A particle in a polyiamond of 44 triangles

·· ▲A ·· ▲B ▼C ▲D ▼E ·· ··
▲F ▼G ▲H ▼I ▲J ▼K ▲L ▼M ··
▼N ▲O ▼P ▲Q ▼R ▲S ▼T ▲U ▼V
▲W ▼X ▲Y ▼Z ▲a ▼b ▲c ▼d ▲e
▼f ▲g ▼h ▲i ▼j ▲k ▼l ▲m ▼n
·· ▼o ▲p ▼q ·· ▼r ·· ·· ··

These equilateral triangles of side 1 are joined along their common edges. Bound the lowest eigenvalue λ₁ of the continuum −∇² with hard walls. Then enclose the next levels.

Bounds are rounded outwards (lower ones down, upper ones up), and the tabulated levels μ are rounded down. Gaps and ratios come from the printed bounds.

The area is 11√3, so Faber–Krahn gives λ₁ ≥ 0.9535. Along the three lattice directions, chord lengths ℓ are at most (6, 5, 5) in Q, R and Z; (5, 5, 5) in P, S, T, a, b and j; (6, 5, 4) in J, K, Y and h. Each chord costs at least π²/ℓ², |∇ψ|² is 2/3 of the three squared derivatives' sum, and no triangle, listed or not, has a smaller Σ1/ℓ² than the first, so λ₁ ≥ (2π²/3)(1/36 + 1/25 + 1/25) ≥ 0.7091.

Crouzeix–Raviart functions are linear on each triangle and match only at edge midpoints. Their lowest level μ obeys μu = 16u − 4s, where s sums u over the other edges of an edge's two triangles. By Collatz–Wielandt, the largest s/u for any positive u on the 55 inner edges bounds μ from below:

edge | u | s | s/u ≤
AG | 17 | 20 + 43 = 63 | 3.706
BC | 15 | 36 + 19 = 55 | 3.667
BI | 36 | 15 + 56 + 64 = 135 | 3.750
CD | 19 | 15 + 16 + 40 = 71 | 3.737
DE | 16 | 19 + 40 = 59 | 3.688
DK | 40 | 19 + 16 + 64 + 51 = 150 | 3.750
FG | 20 | 17 + 15 + 43 = 75 | 3.750
FN | 15 | 20 + 36 = 56 | 3.734
GH | 43 | 17 + 20 + 56 + 67 = 160 | 3.721
HI | 56 | 36 + 43 + 67 + 64 = 210 | 3.750
HP | 67 | 43 + 56 + 65 + 87 = 251 | 3.747
IJ | 64 | 36 + 56 + 64 + 85 = 241 | 3.766
JK | 64 | 40 + 64 + 85 + 51 = 240 | 3.750
JR | 85 | 64 + 64 + 97 + 95 = 320 | 3.765
KL | 51 | 40 + 64 + 29 + 58 = 191 | 3.746
LM | 29 | 51 + 58 = 109 | 3.759
LT | 58 | 51 + 29 + 81 + 57 = 218 | 3.759
NO | 36 | 15 + 65 + 54 = 134 | 3.723
OP | 65 | 67 + 36 + 54 + 87 = 244 | 3.754
OX | 54 | 36 + 65 + 36 + 65 = 202 | 3.741
PQ | 87 | 67 + 65 + 97 + 98 = 327 | 3.759
QR | 97 | 85 + 87 + 98 + 95 = 365 | 3.763
QZ | 98 | 87 + 97 + 87 + 97 = 368 | 3.756
RS | 95 | 85 + 97 + 81 + 94 = 357 | 3.758
ST | 81 | 58 + 95 + 94 + 57 = 304 | 3.754
Sb | 94 | 95 + 81 + 95 + 82 = 353 | 3.756
TU | 57 | 58 + 81 + 28 + 47 = 214 | 3.755
UV | 28 | 57 + 47 = 104 | 3.715
Ud | 47 | 57 + 28 + 59 + 32 = 176 | 3.745
WX | 36 | 54 + 16 + 65 = 135 | 3.750
Wf | 16 | 36 + 22 = 58 | 3.625
XY | 65 | 54 + 36 + 87 + 67 = 244 | 3.754
YZ | 87 | 98 + 65 + 67 + 97 = 327 | 3.759
Yh | 67 | 65 + 87 + 44 + 56 = 252 | 3.762
Za | 97 | 98 + 87 + 95 + 84 = 364 | 3.753
ab | 95 | 94 + 97 + 84 + 82 = 357 | 3.758
aj | 84 | 97 + 95 + 63 + 60 = 315 | 3.750
bc | 82 | 94 + 95 + 59 + 59 = 307 | 3.744
cd | 59 | 47 + 82 + 59 + 32 = 220 | 3.729
cl | 59 | 82 + 59 + 48 + 32 = 221 | 3.746
de | 32 | 47 + 59 + 12 = 118 | 3.688
en | 12 | 32 + 12 = 44 | 3.667
fg | 22 | 16 + 44 + 20 = 80 | 3.637
gh | 44 | 67 + 22 + 20 + 56 = 165 | 3.750
go | 20 | 22 + 44 + 9 = 75 | 3.750
hi | 56 | 67 + 44 + 63 + 35 = 209 | 3.733
ij | 63 | 84 + 56 + 35 + 60 = 235 | 3.731
iq | 35 | 56 + 63 + 12 = 131 | 3.743
jk | 60 | 84 + 63 + 48 + 29 = 224 | 3.734
kl | 48 | 59 + 60 + 29 + 32 = 180 | 3.750
kr | 29 | 60 + 48 = 108 | 3.725
lm | 32 | 59 + 48 + 12 = 119 | 3.719
mn | 12 | 12 + 32 = 44 | 3.667
op | 9 | 20 + 12 = 32 | 3.556
pq | 12 | 35 + 9 = 44 | 3.667

So μ ≥ 16 − 4×241/64 = 15/16, from IJ. Liu's bound 1/λ₁ ≤ 1/μ + (0.1893h)² allows for what such functions miss on triangles of side h. With h = 1 it gives λ₁ ≥ 0.9070. From above, take a continuous piecewise linear ψ with these values on the lattice with h = 1/2, where dots lie on the wall:

         ·       ·   ·   ·   ·   ·
       ·   ·   ·   3   3   2   ·
     ·   2   ·   5   7   5   ·   ·   ·
   ·   3   6   9  11  11   7   3   ·
 ·   3   8  12  15  16  13   8   ·   ·   ·
   ·   6  12  17  19  18  14   8   3   ·
     ·  10  16  19  20  18  13   7   ·
   ·   6  13  17  19  18  15  10   5   ·
 ·   3   9  13  15  15  13  10   6   2   ·
   ·   4   8  10  10   9   7   5   2   ·
     ·   4   6   5   ·   3   ·   ·   ·
       ·   2   2   ·   ·   ·
         ·   ·   ·       ·

With Σψ² = 7644 and Σψψ′ = 21190 over neighbouring pairs, λ₁ ≤ 32(22932 − 21190)/(22932 + 21190) ≤ 1.264. On finer meshes, the same two methods give:

h | edges | μ | lower | upper | gap/upper | time
1/2 | 242 | 1.09874 | 1.088 | 1.254 | 13% | 20 ms
1/4 | 1012 | 1.139 | 1.136 | 1.200 | 5.3% | 30 ms
1/8 | 4136 | 1.155 | 1.154 | 1.180 | 2.2% | 90 ms
1/16 | 16720 | 1.1623 | 1.162 | 1.173 | 0.94% | 1.7 s (also bounding λ₂ to λ₉)

The finest mesh also proves λ₂ ≥ ρ = 2.78. For a normalized trial state u of energy Λ < ρ and a field σ with div σ = −Λu, let η² = ∫|σ − ∇u|². Lehmann–Goerisch gives 1/λ₁ ≤ 1/Λ + ρη²/(Λ²(ρ − Λ)).

degree | triangles | η² | lower | upper Λ | gap/upper | time
2 | 176 | 0.019 | 1.148 | 1.181 | 2.8% | 10 ms
4 | 176 | 0.0049 | 1.1618 | 1.1703 | 0.73% | 30 ms
2 | 332, graded | 0.0025 | 1.1650 | 1.16934 | 0.37% | 20 ms
4 | 488, graded | 2.3×10⁻⁵ | 1.167151 | 1.1671914 | 0.0035% | 70 ms

With λ₆ ≥ 5.62 and five trial states of degree 4, the matrix form of the same bound gives:

level | Liu, h = 1/16 | lower | upper | upper over λ₁'s
2 | 2.789 | 2.80021 | 2.80042 | 2.40
3 | 2.877 | 2.88693 | 2.88709 | 2.47
4 | 4.528 | 4.54255 | 4.54311 | 3.89
5 | 5.442 | 5.4548 | 5.4578 | 4.68